Four spin-½ fermions on a ring with a well

Four spin-½ fermions (ħ = m = 1) move in the continuum on a ring of circumference 10, with −5 ≤ x ≤ 5, in the potential v(x) = −χ[−0.5, 0.5], where χ is 1 on its interval and 0 elsewhere. They have the Gaussian repulsion w(r) = exp(−4r²) along the chord r = (10/π)|sin(πΔx/10)|. E is the lowest singlet without flux. What does a flux Φ of half a quantum do?

Bounds, including those on one-particle levels, are rounded outwards (lower ones down, upper ones up). Gaps come from the printed numbers.

The lowest one-particle levels are:
Φ | orbital | free wavenumber | energy to first order in v | certified at least
0 | 1 | 0 | 0 − 0.100 | −0.309
0 | 2, 3 | ±(1/5)π | 0.197 − 0.100 ± 0.094 | 0.086, 0.189
0 | 4, 5 | ±(2/5)π | 0.790 − 0.100 ± 0.076 | 0.659, 0.761
0 | 6, 7 | ±(3/5)π | 1.777 − 0.100 ± 0.050 | 1.656, 1.720
½ | 1, 2 | ±(1/10)π | 0.049 − 0.100 ± 0.098 | −0.308, 0.047
½ | 3, 4 | ±(3/10)π | 0.444 − 0.100 ± 0.086 | 0.315, 0.427
Dropping w gives E ≥ −2 × 0.309 + 2 × 0.086 = −0.446.

A preliminary trial state gives E ≤ −0.01. Bazley's inequality w ≥ P[P(w + c)⁻¹P]⁻¹P − c holds for any projection P and shift c > 0. If P keeps the orbital products with energy under the cutoff −0.01 + 6c, all others stay at or above −0.01, and a finite matrix gives the bound. Projected singly, the pairs in the orbitals (1,1,2,2), even or odd under exchange, would trade means for harmonic means:
pair | number | ⟨w⟩ | 1/⟨1/(w + 0.05)⟩ − 0.05
(1,1) even | 1 | 0.293 | 0.051
(1,2) odd | 3 | 0.02183 − 0.02055 ≈ 0.00128 | 0.00030
(1,2) even | 1 | 0.02183 + 0.02055 ≈ 0.04238 | 0.00389
(2,2) even | 1 | 0.160 | 0.021
First order is about −0.446 + 0.293 + 3 × 0.00128 + 0.04238 + 0.160 ≈ 0.053. The cutoff 0.29 keeps eight singlets and gives −0.354. The best trial state's main configurations in the first eight orbitals have these uncertified weights.
orbitals | energy | in that matrix's lowest state | in the best trial state
(1,1,2,2) | −2 × 0.309 + 2 × 0.086 = −0.446 | 0.9977 | 0.9032
(1,1,3,3) | −2 × 0.309 + 2 × 0.189 = −0.240 | 0.0021 | 0.0488
(1,2,2,4) | −0.309 + 2 × 0.086 + 0.659 = 0.522 | left out | 0.0141
(1,1,3,5) | −2 × 0.309 + 0.189 + 0.761 = 0.332 | left out | 0.0105
(1,1,4,4) | −2 × 0.309 + 2 × 0.659 = 0.700 | left out | 0.0026
(1,1,2,4) | −2 × 0.309 + 0.086 + 0.659 = 0.127 | 0.0001 | 0.0023
(1,2,2,6) | −0.309 + 2 × 0.086 + 1.656 = 1.519 | left out | 0.0021
all others | – | 0.0001 | 0.0164

Rayleigh–Ritz gives upper bounds, and gaps are relative to w's effect, 0.414.
c | cutoff | states | lower | upper | gap | time
0.05 | 0.29 | 8 | −0.36 | 0.04 | 97% | 30 ms
0.2 | 1.19 | 26 | −0.221 | −0.002 | 53% | 40 ms
0.5 | 2.99 | 119 | −0.116 | −0.021 | 23% | 50 ms
1 | 5.99 | 428 | −0.064 | −0.028 | 8.7% | 0.14 s
2 | 11.99 | 1598 | −0.0400 | −0.0318 | 2.0% | 1.7 s
So −0.0400 ≤ E ≤ −0.0318. The trial state has ⟨Σw⟩ ≈ 0.336 and largest natural occupations 1.983, 1.861, 0.131, 0.010.

The same method encloses the other states.
state | bound without w | main orbitals and weight | lower | upper | minus E
lowest triplet at Φ = 0 | −0.343 | (1,1,2,3), 96% | −0.028 | −0.015 | [0.0038, 0.0250]
lowest quintet at Φ = 0 | 0.625 | (1,2,3,4), over 99% | 0.66416 | 0.66498 | [0.69596, 0.70498]
lowest singlet at Φ = ½ | −0.522 | (1,1,2,2), 93% | −0.1421 | −0.1355 | [−0.1103, −0.0955]
lowest triplet at Φ = ½ | −0.254 | (1,1,2,3), 96% | 0.061 | 0.076 | [0.0928, 0.1160]
lowest quintet at Φ = ½ | 0.481 | (1,2,3,4), over 99% | 0.52407 | 0.52497 | [0.55587, 0.56497]
The flux lowers the ground state by between 0.0955 and 0.1103. The ground state is a singlet at both fluxes.

Other repulsions give:
w | ground state at Φ = 0 | at Φ = ½ | shift
0.1 exp(−4r²) | singlet [−0.39555, −0.39479] | singlet [−0.47507, −0.47431] | [−0.08028, −0.07876]
0.25 exp(−4r²) | singlet [−0.3286, −0.3247] | singlet [−0.4126, −0.4088] | [−0.0879, −0.0802]
0.5 exp(−4r²) | singlet [−0.229, −0.216] | singlet [−0.320, −0.307] | [−0.104, −0.078]
1.5 exp(−4r²) | triplet or singlet [0.064, 0.116] | singlet [−0.042, 0.012] | [−0.158, −0.052]